Boundary terms in a cluster bound for the t–J model on the hexagonal close-packed lattice at n = 3/8

Spin-½ electrons move on an infinite three-dimensional lattice with sites A and B in each cell, and the operators c are projected so that no site is doubly occupied. Each cell's bonds, with the far end's cell offset in brackets, are of two types:
  α: A–B, B–A(1,0,0), B–A(0,1,0), B–A(0,0,1), B–A(1,0,1), B–A(0,1,1)
  β: A–A(1,0,0), B–B(1,0,0), A–A(0,1,0), B–B(0,1,0), A–A(1,−1,0), B–B(1,−1,0)
Each site has twelve bonds.

  H = Σ_bonds [−t T_ij + J(S_i·S_j − (1/4) n_i n_j)],

with T_ij = Σ_σ (c†_iσ c_jσ + h.c.), n_i = n_i↑ + n_i↓ and S_i the spin at i. Here t = −1 and J = 1. There are n = 3/8 electrons per site, or 3/4 per cell, and e is the ground-state energy per site.

Take the cluster A011 B100 A101 B101 A111 A201, with sites numbered 1 to 6 in that order. Sites are named by position, so B100 is site B of cell (1,0,0). Which equalities between the means of equivalent operators raise its lower bound on e most, starting from equal weights?

Bounds are rounded outwards (lower ones down, upper ones up). Gaps and percentages come from the printed numbers.

Averaging a ground state over the lattice's symmetries keeps its energy and gives equivalent terms equal means. All sites are equivalent. So if a cluster operator h has the same total coefficient, for each type of term, as one cell of H − μ Σ n_i, then 2e − 0.75μ = ⟨h⟩, which is at least the lowest level λ of h over all sectors of particle number and Sᶻ. Each bound has its own best μ, and a cluster's means refer to a mixture of the lowest states of h with the right density. The cluster has the bonds α 23 25 26 34 45 46, β 13 15 35 36 56. Equal weights give
  h = (T_23 + T_25 + T_26 + T_34 + T_45 + T_46) + 1.2(T_13 + T_15 + T_35 + T_36 + T_56) + (S_2·S_3 + S_2·S_5 + S_2·S_6 + S_3·S_4 + S_4·S_5 + S_4·S_6) − 0.25(n_2 n_3 + n_2 n_5 + n_2 n_6 + n_3 n_4 + n_4 n_5 + n_4 n_6) + 1.2(S_1·S_3 + S_1·S_5 + S_3·S_5 + S_3·S_6 + S_5·S_6) − 0.3(n_1 n_3 + n_1 n_5 + n_3 n_5 + n_3 n_6 + n_5 n_6) − μ[(1/3)(n_1 + n_2 + n_3 + n_4 + n_5 + n_6)],
and e ≥ −2.4649 at μ ≈ −4.13. The largest sector has 90 states. Some of the means that should agree are (uncertified)
  T_23 −0.474, T_26 0.088;
  T_13 −0.587, T_35 0.421, T_36 −0.498;
  S_1·S_3 −0.064, S_3·S_5 −0.281, S_3·S_6 −0.033;
  n_1 n_3 0.085, n_3 n_5 0.374, n_3 n_6 0.133;
  n_1 0.276, n_2 0.227, n_3 0.585, n_6 0.350.

Upper bounds come from trial states. Uncorrelated sites, filled at random, have energy −27/128. A Fermi sea with one fixed spin direction on each site (a net spin of 0.19 per site) gives e ≤ −1.1336. Separate rods holding 13/24 of the bonds, in matrix-product states of bond dimension 50, give e ≤ −1.0296. A gap is the distance from a lower bound to −1.1336, relative to the energy −27/128 + 1.1336 ≈ 0.9227 gained over the uncorrelated sites.

If operators F and G are equivalent in the lattice, a multiple of F − G may be added to h, and the best one forces ⟨F⟩ = ⟨G⟩. Below, operators are averaged over the permutations generated by (3 5) and (2 4). We write S_ij = ½ c†_i σ c_j + h.c. (σ being the Pauli matrices). For the five types of operator whose means disagree most, among simple ones on up to three orbitals, imposing just the most violated relation gives
  T_35 − T_13, with mean 1.008: e ≥ −2.2745;
  T_26 − T_23, with mean 0.562: e ≥ −2.3143;
  n_1 T_35 − n_3 T_15, with mean 0.529: e ≥ −2.2657;
  S_3·S_15 − S_1·S_35, with mean 0.396: e ≥ −2.2717;
  n_6 T_35 − n_3 T_56, with mean 0.390: e ≥ −2.4038.
Each step below makes such trials and keeps the best, reoptimizing all coefficients. An arrow is a translation, and ~ another symmetry.
step | F | G | their sites | ⟨F⟩, ⟨G⟩ before | both after | lower bound | its rise as a share of the starting gap
1 | n_1 T_35 | n_3 T_15 | A011 A101 A111 ~ A101 A011 A111 | 0.171, −0.358 | −0.187 | −2.2657 | 15%
2 | n_3 | n_2 | A101 ~ B100 | 0.526, 0.235 | 0.403 | −2.1645 | 7.6%
3 | T_35 | T_36 | A101 A111 ~ A101 A201 | 0.200, −0.421 | 0.019 | −2.1191 | 3.4%
4 | T_35 | T_13 | A101 A111 ~ A011 A101 | 0.019, −0.476 | −0.224 | −2.0800 | 2.9%
5 | n_6 | n_1 | A201 → A011 | 0.602, 0.196 | 0.290 | −2.0284 | 3.9%
6 | n_2 | n_6 | B100 ~ A201 | 0.417, 0.290 | 0.375 | −2.0095 | 1.4%
7 | n_1 n_3 | n_3 n_5 | A011 A101 ~ A101 A111 | 0.131, 0.074 | 0.109 | −1.9870 | 1.7%
8 | S_3·S_24 | S_6·S_24 | A101 B100 B101 ~ A201 B100 B101 | −0.105, −0.139 | −0.110 | −1.9791 | 0.6%
9 | S_2·S_3 | S_2·S_6 | B100 A101 ~ B100 A201 | −0.065, −0.077 | −0.068 | −1.9774 | 0.1%

At step 2 the largest mismatch, 0.528 between T_35 and T_36, would have gained 0.0544, against 0.1012 for the one kept. Steps 1 and 8 bring in operators that h did not contain. Rounded to three decimals, the final certificate, at μ = −4.511, adds to h
  −0.192(n_1 T_35 − n_3 T_15) + 2.98(n_3 − n_2) − 1.209(T_35 − T_36) + 2.037(T_35 − T_13) + 1.758(n_6 − n_1) + 1.698(n_2 − n_6) + 1.378(n_1 n_3 − n_3 n_5) + 0.469(S_3·S_24 − S_6·S_24) + 0.914(S_2·S_3 − S_2·S_6).
With 0, 1, 2, … electrons the lowest levels are about 0.00, −0.29, −0.572, −0.571, −0.52, −0.571, 2.95. The proved minimum gives e ≥ [−0.5717 − 4.511 × 0.75]/2 ≥ −1.9775. A separate certificate, not shown, has less rounded coefficients, and its own minimum over all particle numbers gives −1.9774.

Optimizing the weights of H's terms imposes 12 relations and gives −1.9783. Whole families add to that:
family | more relations | lower bound | share of that gap closed
+ n_k S_i·S_j | 7 | −1.9644 | 1.6%
+ n_k T_ij | 7 | −1.9674 | 1.3%
+ S_k·S_ij | 7 | −1.9748 | 0.4%
+ n_k n_i n_j | 2 | −1.9762 | 0.2%
+ the families on up to three orbitals together | 23 | −1.9548 | 2.8%
The single families' largest mismatches at the optimized weights are n_3 S_2·S_6 −0.002 against n_3 S_2·S_5 −0.007; n_3 T_15 −0.100 against n_1 T_35 −0.141; S_1·S_35 0.065 against S_3·S_15 0.041; n_2 n_3 n_5 0.014 against n_2 n_3 n_6 0.009.
The last row took 0.4 s from a warm start, and the nine chosen relations reach 96% of its gain over their starting point.

The gap 0.8212 of the best bound splits among the terms of H by the difference of their uncertified means:
term | coefficient per site | mean in the bound | in the best trial state | part of the gap
T_ij on α bonds | 3 | −0.241 | −0.189 | 0.156
S_i·S_j on α bonds | 3 | −0.062 | 0.033 | 0.285
n_i n_j on α bonds | −0.75 | 0.108 | 0.132 | −0.018
T_ij on β bonds | 3 | −0.245 | −0.189 | 0.168
S_i·S_j on β bonds | 3 | −0.053 | 0.033 | 0.258
n_i n_j on β bonds | −0.75 | 0.095 | 0.132 | −0.028

Result: −1.9548 ≤ e ≤ −1.1336, a gap of 89%. The lower bound comes from adding the families on up to three orbitals together, by a separate certificate that is not shown.